Two protons and two neutrons in the 0h11/2 shell with a delta force: bounds on the lowest I = 3, T = 0 level

Two protons and two neutrons occupy one j = 11/2 orbit, a finite basis of 24 states. In MeV,
H = −2 n₀ − 1.53 n₁ − 0.49 n₂ − 0.64 n₃ − 0.26 n₄ − 0.48 n₅ − 0.16 n₆ − 0.45 n₇ − 0.11 n₈ − 0.53 n₉ − 0.06 n₁₀ − 0.99 n₁₁,
where n_J counts the pairs of angular momentum J = 0, …, 11 (isospin 1 for even J, 0 for odd). The pair energies are those of an attractive contact force whose spin-triplet strength is 1.5 times its singlet strength, scaled and rounded. Bound E, the lowest of the three levels with total spin I = 3 and isospin T = 0.

Bounds are rounded outwards (lower ones down, upper ones up), and the certificate's collected terms down. Gaps and percentages come from the printed numbers.

⟨H⟩ depends only on the mean n_J ≥ 0, so minimizing it under any conditions that every state obeys bounds E from below. There are 4·3/2 = 6 pairs, so E ≥ 6·(−2) = −12. Written as a sum over pairs, T² fixes Y = n₀ + n₂ + n₄ + n₆ + n₈ + n₁₀ at T(T + 1)/2 + 3·4·2/8 = 3. Likewise I² fixes X = 2 n₁ + 6 n₂ + 12 n₃ + 20 n₄ + 30 n₅ + 42 n₆ + 56 n₇ + 72 n₈ + 90 n₉ + 110 n₁₀ + 132 n₁₁ at I(I + 1) + 4·2·j(j + 1) = 12 + 286 = 298. These sum rules give −9.38, at n₀ = 3, n₁ = 49/65 and n₁₁ = 146/65.

The square of the rank-k multipole operator (k = 2, …, 11) can't be negative. Recoupled into pairs, it is G_k = 4 + 2 Σ R_k(J) n_J ≥ 0, with R_k(J) = −12(−1)^J{11/2 11/2 J; 11/2 11/2 k} (a 6j symbol). The isovector one (k ≥ 1) is G′_k = 12 + 2 (Σ_(J even) − 3 Σ_(J odd)) R_k(J) n_J ≥ 0. The SO(5) quasi-spin Casimir gives n₀ = [(4 − v)(26 − v)/4 + t(t + 1)]/12 at seniority v and reduced isospin t. State counting allows (v, t) = (4, 0), so n₀ = 0.

Of these 22 inequalities the minimum violates seven. Each step imposes the violated one that raises the bound most. Only the closest runners-up are named, and bounds come from the unrounded minima.
1. Imposing n₀ ≤ 0 gives E ≥ −4.93, at n₁ = 3, n₂ = 19/52 and n₁₀ = 137/52. In its place, G₅ (which was −2.5) would give −8.06, G₇ (which was −2.3) would give −8.19 and G₉ (which was −1.6) would give −8.54.
2. G₃ = 4 − (6006 n₀ + 4998 n₁ + 3198 n₂ + 1006 n₃ − 1058 n₄ − 2450 n₅ − 2730 n₆ − 1722 n₇ + 294 n₈ + 2358 n₉ + 2574 n₁₀ − 2178 n₁₁)/3003 is −3.64 there. Imposing G₃ ≥ 0 gives E ≥ −4.93, at n₁ ≈ 1.29, n₂ ≈ 2.50, n₁₀ ≈ 0.498 and n₁₁ ≈ 1.71. In its place, G′₂ (which was −4.2) would give −4.93, G′₁₁ (which was −3.7) would give −4.93 and G′₄ (which was −3.3) would give −4.93.
Now all 22 hold. For a certificate, subtract the conditions with rounded multipliers, collect terms, and give all 6 pairs the lowest coefficient:
H ≥ H − 1.484 (−n₀) − 0.001174 G₃ − 1.023 (Y − 3) − 0.004132 (X − 298)
≥ 4.295 − 1.537 n₀ − 1.537 n₁ − 1.537 n₂ − 0.690 n₃ − 1.367 n₄ − 0.605 n₅ − 1.358 n₆ − 0.683 n₇ − 1.431 n₈ − 0.901 n₉ − 1.537 n₁₀ − 1.537 n₁₁
≥ 4.295 − 6·1.537 ≥ −4.93.
Leaving out one group at a time, the linear program falls to −7.71 without seniority and by just 0.002 (before rounding) without the odd-rank G_k, and can spare the G′_k or the even-rank G_k.

Trial states in this sector bound E from above. One of greatest G₂, with n_J ≈ 0, 0.17, 1.01, 0.46, 1.46, 0.33, 0.49, 0.04, 0.04, 1.00, 0.002, 1.00, gives E ≤ −3.20. The best I = 3, T = 0 vector in 230 determinants (0.1 s), with n_J ≈ 0, 0.58, 0.62, 0.66, 1.06, 0.08, 0.71, 0.07, 0.44, 0.84, 0.17, 0.77, gives E ≤ −3.33. The best vector's excess of 1.60 MeV over −4.93 comes from the certificate's terms (multiplier times value in the unrounded state), led by 0.847·0.659 for n₃ (35%), 0.636·0.841 for n₉ (33%), 0.17·1.06 for n₄ (11%), 0.179·0.709 for n₆ (8%) and 0.932·0.0822 for n₅ (5%).

For O of the form a†a†a† (T1) or a†a†a (T2), the three-body terms of O†O + OO† ≥ 0 cancel, which leaves 61 matrix conditions on the n_J, of size ≤ 12. Step 2 violates eleven, above all T2 at rank 17/2 and isospin 1/2. That one implies −18 n₀ − 48 n₁ − 19 n₂ + 16 n₃ + 45 n₄ + 55 n₅ + 50 n₆ + 52 n₇ + 21 n₈ + 12 n₉ + 3 n₁₀ + 49 n₁₁ ≥ 0, where step 2 has −24, and this cut alone gives −4.93. With all 61, a minimum (uncertified) has n_J ≈ 0, 1.26, 1.92, 0.00, 0.49, 0.06, 0.00, 0.19, 0.00, 0.002, 0.60, 1.49.
conditions | E ≥ | gap | time
sum rules | −9.38 | 312% | <1 ms
linear program | −4.93 | 82% | 3 ms
+ T1 | −4.93 | 82% | 30 ms
+ T2 | −4.63 | 67% | 0.2 s
Gaps to the upper bound are shares of the 1.94 MeV spread of the pair energies. So −4.63 ≤ E ≤ −3.33 MeV, with the lower bound from the T2 row, whose own certificate isn't printed.

Adding ⟨H⟩ ≤ −3.33 and extremizing each n_J encloses its mean in the true lowest state.
J | linear program | + T1, T2
0 | 0.00 to 0.00 | 0.00 to 0.00
1 | 0.00 to 2.25 | 0.00 to 1.93
2 | 0.00 to 3.00 | 0.00 to 2.89
3 | 0.00 to 1.89 | 0.00 to 1.81
4 | 0.00 to 3.00 | 0.00 to 3.00
5 | 0.00 to 1.71 | 0.00 to 1.71
6 | 0.00 to 3.00 | 0.00 to 3.00
7 | 0.00 to 1.87 | 0.00 to 1.82
8 | 0.00 to 3.00 | 0.00 to 3.00
9 | 0.00 to 2.33 | 0.00 to 2.09
10 | 0.00 to 2.31 | 0.00 to 2.22
11 | 0.00 to 2.11 | 0.00 to 1.99